Free energy of the four-state Potts model with couplings of both signs on the square-centred square–octagon lattice with two types of bond

The infinite square-centred square–octagon lattice has sites A to E in each cell (x,y). With a bare letter meaning cell 0, the bonds of type 1 are the translates of A–C, A–E(0,−1), B–C, B–D(−1,0), C–D and C–E; those of type 2 are the translates of A–B, A–D, B–E and D–E. Each site has one of the colours a, b, c, d, and δᵢⱼ is 1 for equal colours and 0 otherwise. The Boltzmann weight has a factor (1/6)^δᵢⱼ for each bond of type 1 and 6^δᵢⱼ for each bond of type 2. Z sums these weights on a box of N sites with free boundaries. Bound p = lim (ln Z)/N, which is −βf per site.

Bounds are rounded outwards (lower ones down, upper ones up). Gaps and percentages come from the printed numbers.

Label sublattices by x + y mod 2, and give the states a, b, c, d independent probabilities (5/271, 5/271, 1/271, 260/271) on A₀, B₀, D₀ and E₀; (5/271, 5/271, 260/271, 1/271) on A₁, B₁, D₁ and E₁; (8/25, 8/25, 9/25, 0) on C₀; (8/25, 8/25, 0, 9/25) on C₁. By Gibbs–Bogoliubov, p is at least any state's entropy plus its mean log weight, here 0.38561 + 0.01361 ln(1/6) + 0.73693 ln 6, so p ≥ 1.6816.

Order the sites by y, then x, then letter, and write the weight as a product of one factor W per site, which depends on that site and on a few earlier ones, its shield. Summing over the last site turns its W into a number R(shield), and so on backwards, so each site multiplies Z by between min R and max R. Moving a positive factor from some sites in one W to their translates in another leaves p unchanged, and can make R more even. Each site is numbered 0, and its shield 1, 2, … is the first k of its list, but always includes those before the semicolon, with which it interacts.
A: E(0,−1); D(−1,0), E(1,−1), E(−1,0), E(2,−1), E(3,−1)
B: A, D(−1,0); E(1,−1), E(−1,0), E(2,−1), E(−2,0)
C: B, A; E(1,−1), E(−1,0), E(2,−1), E(−2,0)
D: C, A; B, E(1,−1), E(2,−1), E(−1,0)
E: D, C, B; E(−1,0), E(−2,0), E(1,−1)
Shield states are listed up to permuting the colours.

With nothing moved, only the sites that interact with site 0 matter.
A: W = (1/6)^δ₀₁, and R = 1/6 + 3 = 19/6 always.
B: W = (1/6)^(−δ₀₁ + δ₀₂), so R(aa) = 4, R(ab) = 6 + 1/6 + 2 = 49/6.
C: W = (1/6)^(δ₀₁ + δ₀₂), so R(aa) = 1/36 + 3 = 109/36, R(ab) = 2×1/6 + 2 = 7/3.
D: W = (1/6)^(δ₀₁ − δ₀₂), so R(aa) = 4, R(ab) = 1/6 + 6 + 2 = 49/6.
E: W = (1/6)^(−δ₀₁ + δ₀₂ − δ₀₃), so R(aaa) = R(aab) = R(abb) = 6 + 3 = 9, R(aba) = 36 + 1/6 + 2 = 229/6, R(abc) = 2×6 + 1/6 + 1 = 79/6.
Hence 19/6 × 4 × 7/3 × 4 × 9 ≤ e^(5p) ≤ 19/6 × 49/6 × 109/36 × 49/6 × 229/6, and 1.393 ≤ p ≤ 2.021.

At k = 1, move factors from 1,2 of C to 0,1 of B; 1,2 of D to 0,2 of C; 2,3 of E to 0,1 of C and 1,2 of E to 0,1 of D.
A: W = (1/6)^δ₀₁, and R = 1/6 + 3 = 19/6 always.
B: W = (1/6)^(−δ₀₁ + δ₀₂) · (4/3)^δ₀₁, so R(aa) = 4/3 + 3 = 13/3, R(ab) = 8 + 1/6 + 2 = 61/6.
C: W = (1/6)^(δ₀₁ + δ₀₂) · (3/4)^δ₁₂ · (1/2)^δ₀₂ · (2/3)^δ₀₁, so R(aa) = 1/144 + 3×3/4 = 325/144, R(ab) = 1/9 + 1/12 + 2 = 79/36.
D: W = (1/6)^(δ₀₁ − δ₀₂) · 2^δ₁₂ · (2/3)^δ₀₁, so R(aa) = 4/3 + 3×2 = 22/3, R(ab) = 1/9 + 6 + 2 = 73/9.
E: W = (1/6)^(−δ₀₁ + δ₀₂ − δ₀₃) · (3/2)^(δ₁₂ + δ₂₃), so R(aaa) = 27/2 + 3×9/4 = 81/4, R(aab) = R(abb) = 3×3/2 + 9 = 27/2, R(aba) = 36 + 1/6 + 2 = 229/6, R(abc) = 2×6 + 1/6 + 1 = 79/6.
Hence 19/6 × 13/3 × 79/36 × 22/3 × 79/6 ≤ e^(5p) ≤ 19/6 × 61/6 × 325/144 × 73/9 × 229/6, and 1.595 ≤ p ≤ 2.005.

At k = 2, move factors from 1,2 of B to 0,2 of A; 1,2 of C to 0,1 of B; 1,2 of D to 0,2 of C; 2,3 of E to 0,1 of C and 1,2 of E to 0,1 of D.
A: W = (1/6)^δ₀₁ · (3/7)^δ₀₂, so R(aa) = 1/14 + 3 = 43/14, R(ab) = 1/6 + 3/7 + 2 = 109/42.
B: W = (1/6)^(−δ₀₁ + δ₀₂) · (7/3)^δ₁₂ · (7/5)^δ₀₁, so R(aa) = 49/15 + 3×7/3 = 154/15, R(ab) = 42/5 + 1/6 + 2 = 317/30.
C: W = (1/6)^(δ₀₁ + δ₀₂) · (5/7)^δ₁₂ · (4/9)^δ₀₂ · (2/3)^δ₀₁, so R(aa) = 0.0059 + 3×0.7143 ≈ 2.149, R(ab) = 0.111 + 0.074 + 2 = 2.185.
D: W = (1/6)^(δ₀₁ − δ₀₂) · (9/4)^δ₁₂ · (3/5)^δ₀₁, and R = 27/20 + 3×9/4 = 81/10 always.
E: W = (1/6)^(−δ₀₁ + δ₀₂ − δ₀₃) · (3/2)^δ₂₃ · (5/3)^δ₁₂, so R(aaa) = 15 + 3×5/2 = 45/2, R(aab) = 3×5/3 + 10 = 15, R(aba) = 36 + 1/6 + 2 = 229/6, R(abb) = 9 + 3×3/2 = 27/2, R(abc) = 2×6 + 1/6 + 1 = 79/6.
Hence, rounding outwards, 109/42 × 154/15 × 2.148 × 81/10 × 79/6 ≤ e^(5p) ≤ 43/14 × 317/30 × 2.186 × 81/10 × 229/6, and 1.743 ≤ p ≤ 2.000.

Next, arbitrary moved factors are optimized for each side separately, the lower one by a local search. The upper bound is then the Markov entropy decomposition, which replaces the entropy per site by that of a site given its shield. Gaps are relative to Δ = p − 1.2071, the gain over uniformly random states, which is 0.700 at the midpoint of the best bounds.
k | shield states | p ≥ | p ≤ | gap/Δ | time
1 | 12 | 1.616 | 2.002 | 55% | 0.08 s
2 | 13 | 1.749 | 1.996 | 35% | 0.09 s
3 | 25 | 1.894 | 1.937 | 6.1% | 0.08 s
4 | 75 | 1.9001 | 1.9102 | 1.4% | 0.1 s
5 | 255 | 1.9054 | 1.9093 | 0.56% | 0.2 s
6 | 935 | 1.9061 | 1.9086 | 0.36% | 0.9 s

The table's lower bounds first beat the product state's at k = 2. The Bethe approximation, 1.7681, lies 20% of Δ below the best lower bound. At k = 5, the upper bound is 2.021 with nothing moved, no better with one-site factors, 1.9107 with pairs, 1.9095 with triples and 1.9093 with four-site factors, as with all factors.

The local distribution that attains the k = 6 upper bound has, uncertified, ⟨δᵢⱼ⟩ = 0.020 on type 1 and ⟨δᵢⱼ⟩ = 0.848 on type 2, against 0.011 and 0.921 in the product state. With the weight 6^(δᵢⱼ) changed to w^(δᵢⱼ), w = 5 gives p ≤ 1.7886 and w = 36/5 gives p ≤ 2.0354. As p is convex in ln w, with slope (4/5)⟨δᵢⱼ⟩ on type 2, chords to p ≥ 1.9061 prove 0.805 ≤ ⟨δᵢⱼ⟩ ≤ 0.887, averaged over bonds of type 2.